Temple and Schur bounds for Mn₃Ni as a three-armed star

Site 1 is Ni²⁺ (s = 1); sites 2, 3, 4 are Mn²⁺ (s = 5/2). H = Σ J Sᵢ·Sⱼ over 3 bonds (model values, cm⁻¹):
J = 4 on 1–3
J = 3 on 1–2, 1–4
Bound E(S), the lowest energy of total spin S, and find the ground state's spin.

Bounds are rounded outwards (lower ones down, upper ones up), and the squared elements w and the terms of Schur's sum are rounded up. Errors and differences come from the printed numbers.

With S(…) summing spins, H is H₀ = 3 S₁·S(2,3,4) plus V = S₁·S₃. If S(2,4) and S(2,3,4) have spins a and b, H₀ has Kambe's levels ε = −1.5 b(b+1) + 1.5 S(S+1) − 3. Also S₁·S₃ ≥ −1×(5/2 + 1) = −3.5.

By Weyl, a sector's nth level is at least its nth ε − 3.5; ρ is this bound for n = 2. Its first Kambe state has ⟨H⟩ = η ≥ E, where each bond of V adds J × projection factors × the dot product of the groups it joins. V's squared elements w to other states follow from 6j symbols, and only nonzero ones are listed. Temple gives E ≥ η − Σw/(ρ − η) if η < ρ. The Schur complement gives E ≥ L if L < ρ and Σ w/(ε − 3.5 − L) ≤ η − L.

S = 13/2, 6 multiplets: (a, b) = (5, 15/2) at ε = −25.5, (4, 13/2) at −3, (5, 13/2) at −3, (3, 11/2) at 16.5, …
  η = −25.5 + 1×(1/3)×(−17/2) = −85/3, between −28.33334 and −28.33333, and ρ = −6.5.
  To (5, 13/2) at −3: w < 1.651
  Temple: E ≥ −28.33334 − 1.651/21.83333 ≥ −28.4090.
  Schur: L = −28.4087 works, as 1.651/21.9087 ≤ 0.07536 ≤ 0.07536.

S = 11/2, 9 multiplets: (a, b) = (4, 13/2) at ε = −22.5, (5, 13/2) at −22.5, (3, 11/2) at −3, (4, 11/2) at −3, …
  η = −22.5 + 1×(5/13)×(−15/2) = −330/13, between −25.38462 and −25.38461. The lowest ε is degenerate, so Weyl's E ≥ −26 stands.

Diagonalization certifies −28.399253 ≤ E(13/2) ≤ −28.399252. Errors from that upper end, relative to η − E ≈ −28.33333 + 28.399252 = 0.065922, with Schur and Ritz keeping the lowest Kambe states exactly:
  Weyl: ≥ −29 (911%)
  Temple: ≥ −28.4090 (15%)
  1 state: ≥ −28.4087 (14%), ≤ −28.33333 (100%)
  3 states: ≥ −28.399275 (0.035%), ≤ −28.39905 (0.31%)
Second-order perturbation theory, −28.33333 − 1.651/22.5 ≈ −28.4067, is too low by 11% of η − E.

For other spins Weyl gives E(9/2) ≥ −23 from (3, 11/2), E(7/2) ≥ −20 from (2, 9/2), E(5/2) ≥ −17 from (1, 7/2), and no less for the rest. So S = 13/2 is lowest, by between −26 + 28.399252 = 2.399252 and −25.38461 + 28.399253 = 3.014643 cm⁻¹.